Ising chain of seven spins with a mode that stretches one bond and shortens another

With Pauli matrices X, Y, Z, and no cut-off on the quanta, whose energy is the unit,
H = h + a†a + gV(a + a†), g = 1,
h = 0.25(X₁ + X₂ + X₃ + X₄ + X₅ + X₆ + X₇) + 0.25(Z₁Z₂ + Z₂Z₃ + Z₃Z₄ + Z₄Z₅ + Z₅Z₆ + Z₆Z₇),
V = Z₅Z₆ − Z₆Z₇.
Enclose the lowest energy E.

Bounds are rounded outwards (lower ones down, upper ones up). Gaps come from the printed numbers.

h has the lowest level −2.142. With |A|² = A†A, dropping |a + gV|² leaves h − V² ≥ −5.624, where
V² = 2 − 2Z₅Z₇.
The bound ignores the commutators
C = [h, V] = −0.5i(Y₅Z₆ + Z₅Y₆ − Y₆Z₇ − Z₆Y₇),
D = [V, C] = −X₅ − X₇ − 2X₆ + 2Z₅X₆Z₇,
C†C = 1 + 0.5(X₅X₆ − Y₅Y₇ − Z₅Z₇ + X₆X₇).

Eigenstates have ⟨[H, Va]⟩ = ⟨(C − V)a − gV²⟩ = 0. Adding cg times this and its adjoint turns the square into |a + g(1 − c)V − gcC|², and leaves h − g²[(1 + c²)V² − c(1 − c)D + c²C†C]. Its lowest level, a lower bound on E for any c, is at least −5.542 at c = 0.02, −5.504 at 0.03, −5.433 at 0.05, −5.507 at 0.1 and −5.721 at 0.15 (near the best of eleven values tried, 60 ms in all). For c = 0.05 the operator is
h − 1.0025V² + 0.0475D − 0.0025C†C = −2.0075 + 0.25(X₁ + X₂ + X₃ + X₄) + 0.2025(X₅ + X₇) + 0.155X₆ + 0.25(Z₁Z₂ + Z₂Z₃ + Z₃Z₄ + Z₄Z₅ + Z₅Z₆ + Z₆Z₇) − 0.00125(X₅X₆ − Y₅Y₇ + X₆X₇) + 2.00625Z₅Z₇ + 0.095Z₅X₆Z₇.

The adiabatic bound works with the coordinate q = (a + a†)/2 instead. The zero-point energy of an oscillator of frequency κ gives a†a ≥ (1 − κ²)q² − (1 − κ)/2, and what is left can be minimized at each q. The lowest level of h + 2qV is concave in q, so it lies above its chords, and its slope is at most 4 in size. At q = −2.4, −2, …, 2.4 it is at least −10.945, −9.349, −7.753, −6.162, −4.579, −3.034, −2.142, −3.041, −4.58, −6.162, −7.754, −9.349, −10.945. With κ = 0.05 the worst piece is −1.374 − 3.9875q + 0.9975q² − 0.475, at q ≈ 1.999, so E ≥ −5.835. A finer and wider grid gives −5.834 at κ = 0.05, and a coherent state at q = 2 gives E ≤ −5.348.

Ritz gives −3.059 with 1 quantum, −3.833 with 2, −4.731 with 4, −5.289 with 8 and −5.349619 with 16. From below, E ≥ x if every 128×128 pivot Fₙ = h + n − x − (n + 1)g²VFₙ₊₁⁻¹V is positive, where a completed square shows Fₙ ≥ n/2 for large n. With that and Ritz at 35 quanta, E is in [−5.3496307, −5.3496306] (0.5 s). Relative to the shift from h's level (≈ 3.21) the gaps are 8.5% (square), 2.6% (commutator) and 15% (adiabatic).

uncertified means | h | V² | D | C†C
lowest level at c = 0 | −1.67 | 3.95 | 4.33 | 1.41
at c = 0.05 | −1.66 | 3.97 | 4.28 | 1.40
Ritz state, with ⟨a†a⟩ ≈ 4.0 | −1.37 | 3.99 | 0.28 | 1.53

As g varies, with the lower bounds on the left:
g | square | commutator (c) | adiabatic (κ) | E | coherent state
0.25 | −2.240 | −2.213 (0.25) | −2.268 (0.75) | [−2.189, −2.188] | −2.141
0.5 | −2.756 | −2.619 (0.25) | −2.853 (0.25) | [−2.517, −2.516] | −2.417
0.75 | −3.910 | −3.713 (0.1) | −4.087 (0.1) | [−3.624, −3.623] | −3.614
1 | −5.624 | −5.433 (0.05) | −5.834 (0.05) | [−5.350, −5.349] | −5.348
1.5 | −10.599 | −10.362 (0.03) | −10.835 (0.05) | [−10.338, −10.337] | −10.337
2 | −17.590 | −17.406 (0.02) | −17.834 (0) | [−17.334, −17.333] | −17.333